Gap of a frustration-free condensate with 3 modes

N bosons with annihilators a, b, c have the Hamiltonian H/N, where H = B₁†B₁ + B₂†B₂ and
B₁ = a² − bc
B₂ = b² − c²
Bound the least nonzero level Δ as N → ∞.

All bounds are rounded outwards (lower ones down, upper ones up). The percentage width comes from the printed bounds.

H is a sum of positive terms hᵢⱼ, one for each pair of particles. On monomials in the creation operators it acts by differentiation, and is an integer matrix. Two particles: H = [[2,−1], [−2,1]] on a²,bc; H = [[2,−2], [−2,2]] on b²,c²; and H = 0 on any other pair. So a pair term has norm 4.

Upper bounds. A condensate φ on which every B vanishes has zero energy. Move one boson to an eigenvector of the weighted sum of ∇B∇Bᵀ/|φ|². That state is an eigenstate of H/N up to an error of order 1/√N, so each nonzero eigenvalue x is at least Δ. For example, by amplitudes a:b:c,
1:1:1 has [[4,−2,−2], [−2,5,−3], [−2,−3,5]]/3, x(x − 2)(3x − 8) = 0, so Δ ≤ 2.

Lower bounds. H² sums products of pair terms that coincide (≥ 0), share one particle (T) or are disjoint (R ≥ 0). If T + tR ≥ κH for n particles and some fixed t, averaging over the n-subsets of N particles gives T + tR(n − 3)/(N − 3) ≥ κH(N − 2)/(n − 2). For large N the left side is at most H², so Δ ≥ κ/(n − 2). For n = 3, κ is the least generalized eigenvalue away from the zero mode. On the classes of connected states on which H acts, leaving out repeated spectra:
a³,abc: H = [[6,−1], [−6,1]], T = [[24,−4], [−24,4]], κ = 4
a²b,b²c,c³: H = [[2,−2,0], [−2,4,−6], [0,−2,6]], T = [[2,−6,12], [−6,18,−36], [4,−12,24]], κ(κ − 5) = 0, κ = 0
ab²,ac²: H = [[2,−2], [−2,2]], T = [[0,0], [0,0]], κ = 0
That proves nothing.
For n = 4, t = 1, κ is the least generalized eigenvalue away from the zero mode. On the classes of connected states on which H acts, leaving out repeated spectra:
a⁴,a²bc,b⁴,b²c²,c⁴: H = [[12,−1,0,0,0], [−12,3,0,−4,0], [0,0,12,−2,0], [0,−2,−12,8,−12], [0,0,0,−2,12]], T + R = [[120,−12,0,4,0], [−144,20,48,−32,48], [0,4,120,−32,24], [24,−16,−192,92,−192], [0,4,24,−32,120]], (κ − 8)(κ³ − 25κ² + 168κ − 176) = 0, κ = 1.278
a³b,ab²c,ac³: H = [[6,−2,0], [−6,4,−6], [0,−2,6]], T + R = [[30,−14,12], [−42,26,−36], [12,−12,24]], κ² − 9κ + 16 = 0, κ = (9 − √17)/2
a²b²,a²c²,b³c,bc³: H = [[4,−2,−3,0], [−2,4,0,−3], [−2,0,9,−6], [0,−2,−6,9]], T + R = [[12,−8,−30,24], [−8,12,24,−30], [−20,16,90,−84], [16,−20,−84,90]], (κ − 2)(7κ² − 94κ + 128) = 0, κ = (47 − √1313)/7
So Δ ≥ 0.639.

Lower bounds on Δ as n grows. Knabe's version uses only the n-particle gap ε and the pair term's norm, and the other columns are κ/(n − 2):
n | largest matrix | gap ε of H ≥ | Knabe (ε − 4)/(n − 2) | t = 0 | t = 1 | t = 100 | seconds
3 | 3 | 3.171 | none | none | none | none | 0.02
4 | 5 | 4.389 | 0.1945 | none | 0.639 | 1 | 0.03
5 | 6 | 6.302 | 0.767 | 0.531 | 1.06 | 1.76 | 0.03
7 | 10 | 10.4 | 32/25 | 0.789 | 1.47 | 1.976 | 0.03
10 | 18 | 16.88 | 1.61 | 0.871 | 1.73 | 1.9958 | 0.04
15 | 36 | 27.08 | 1.77 | 0.921 | 1.85 | 1.9983 | 0.05
25 | 91 | 47.14 | 1.87 | 0.955 | 1.918 | 1.99908 | 0.1

So 1.99908 ≤ Δ ≤ 2, a width of 0.046% of the upper bound. A worst state (uncertified) at n = 25, t = 100 has mean composition 34:33:33%, against 33:33:33% (100% in all before rounding) for the best condensate above.